Barta bounds for the 4fπ level of He⁺ beside an antiproton at R = 8

An electron in ℝ³ has H = −½Δ − 2/r_A + 1/r_B in atomic units, with A and B fixed 8 apart. With ξ = (r_A+r_B)/8 and η = (r_B−r_A)/8, 4fπ is ρe^(iφ)f(ξ)g(η), in cylindrical ρ and φ, where f has no node and g has 2 nodes. We enclose its energy E without any integral.

Bounds are rounded outwards (lower ones down, upper ones up). Gaps come from the printed bounds.

For E = −(1/32)p², 2r_Ar_B(H−E) acts on fg as the sum of
X = −(ξ²−1)∂² − 4ξ∂ + p²(ξ²−1) − 8ξ and Y = −(1−η²)∂² + 4η∂ + p²(1−η²) − 24η.
X's lowest eigenvalue α and Y's third β grow with p and cancel at 4fπ, so α + β ≥ 0 at some p proves E ≥ −(1/32)p². Barta's inequality, applied between the nodes, keeps them within the ranges of Xf/f and Yg/g for trial functions with the right numbers of nodes. These ratios have poles unless Xf and Yg vanish at the nodes.

From below, take p = 0.9932, t = (ξ−1)/(ξ+1) in [0,1), and f = (ξ+1)^(2.0274) e^(−0.9932ξ)h(t). Then Xf/f has the term (1.9864×4.0274 − 8)ξ ≥ 0.00002736, and the rest is −8.0820 − 6.1378t − [t(1−t)²h″ + (2 − 1.918t − 4.0548t²)h′]/h. Put h = exp(∫v dt) with v = 0.9418. That makes the rest
−9.9656 − 5.2184t + 5.5928t² − 0.8870t³,
whose turning and end values are −9.9656 at t = 0, −11.2925 at 0.53 and −10.4782 at 1. Adding the ξ term's 0.00002736, α ≥ −11.293.
Put g = (η−0.3027)(η−0.8006)exp(∫v dη) with v = ℓ + (η−0.3027)(η−0.8006)(0.215 − 0.1162η), where ℓ ≈ 2.8109 − 0.4492η has the least degree that makes Yg vanish at 0.3027 and 0.8006. Then Yg/g = 0.9864 − 24η − 0.9864η² − (1−η²)(7.4821 − 3.4053η + 2.1272η² − 1.1559η³ + 0.2839η⁴ − 0.0798η⁵ + 0.0135η⁶) + 4η(2.8630 − 0.7146η + 0.3432η² − 0.1162η³) − (−17.8156 − 9.1359η + 1.8065η² − 1.1164η³ + 0.4648η⁴), the last bracket coming from differentiating the factor (η−0.3027)(η−0.8006). That is
11.3199 − 0.0069η − 0.2964η² + 0.2398η³ + 0.9137η⁴ − 1.0761η⁵ + 0.2704η⁶ − 0.0798η⁷ + 0.0135η⁸,
whose turning and end values are 13.1442 at η = −1, 11.2951 at −0.38, 11.3200 at −0.01, 11.2982 at 0.43, 11.3268 at 0.84 and 11.2982 at 1. So β ≥ 11.295, α + β ≥ 0.002, and E ≥ −(1/32)(0.9932)² ≥ −0.03083. Here and below, coefficients are shown rounded, but each step and value uses the exact ones.

From above, take p = 0.9, and f = (ξ+1)^(2.44) e^(−0.9ξ)h(t). Then Xf/f has the term (1.8×4.44 − 8)ξ ≤ −0.008, and the rest is −9.272 − 8.394t − [t(1−t)²h″ + (2 − 0.72t − 4.88t²)h′]/h. Put h = exp(∫v dt) with v = 1.5. That makes the rest
−12.272 − 9.564t + 11.82t² − 2.25t³,
whose turning and end values are −12.272 at t = 0, −14.390 at 0.47 and −12.266 at 1. Adding the ξ term's −0.008, α ≤ −12.27.
Put g = (η−0.3)(η−0.8)exp(∫v dη) with v = ℓ + (η−0.3)(η−0.8)(0.2 − 0.3η), where ℓ ≈ 2.788 − 0.430η has the least degree that makes Yg vanish at 0.3 and 0.8. Then Yg/g = 0.81 − 24η − 0.81η² − (1−η²)(7.323 − 3.034η + 2.627η² − 2.467η³ + 0.714η⁴ − 0.318η⁵ + 0.09η⁶) + 4η(2.836 − 0.722η + 0.53η² − 0.3η³) − (−17.666 − 8.748η + 0.959η² − 1.46η³ + 1.2η⁴)
= 11.153 − 0.873η + 0.039η² + 3.012η³ − 0.487η⁴ − 2.149η⁵ + 0.624η⁶ − 0.318η⁷ + 0.09η⁸,
whose turning and end values are 11.747 at η = −1, 11.076 at −0.77, 11.341 at −0.33, 10.964 at 0.34, 11.240 at 0.85 and 11.092 at 1. So β ≤ 11.75, α + β ≤ −0.52, and E ≤ −(1/32)(0.9)² ≤ −0.0253.

At p = 0.9932, α's floor −11.293 becomes −14.22 without the coefficient 0.9418. At p = 0.9932, β's floor 11.295 becomes 7.60 with the node 0.3027 at 0.2527, 1.17 with the node 0.3027 at 0.3527, −10.76 with the node 0.8006 at 0.7506, −0.95 with the node 0.8006 at 0.8506, 10.89 without the coefficient 0.215 and 11.22 without the coefficient −0.1162. Without (ξ+1)^(2.0274), Xf/f would fall like −4.0272ξ and give no bound.

Tuning p, the nodes and the polynomials in the two exponents, of the listed degrees in t and η, gives these bounds on E. It starts from a fit to the finite-difference results below. The slack is how far the floors lie under α and β at the true p.
degrees | lower | upper | gap/(−E) | slack under α, β | time
0, 2 | −0.0380 | −0.0149 | 76% | 3, 0.3 | 0.1 s
0, 3 | −0.0374 | −0.0180 | 63% | 3, 0.08 | 0.2 s
1, 4 | −0.0309 | −0.0274 | 11% | 0.07, 0.03 | 0.2 s
1, 5 | −0.0308 | −0.0276 | 10% | 0.07, 0.009 | 0.2 s
2, 6 | −0.03065 | −0.03047 | 0.59% | 0.02, 0.003 | 0.3 s
3, 8 | −0.030601 | −0.030565 | 0.12% | 0.002, 0.0005 | 0.3 s
4, 10 | −0.0305969 | −0.0305933 | 0.012% | 0.0006, 6×10⁻⁵ | 0.2 s

Finite differences, uncertified, give E ≈ −0.0305954 and α = −β ≈ −11.32, with g vanishing at η ≈ 0.303 and 0.801.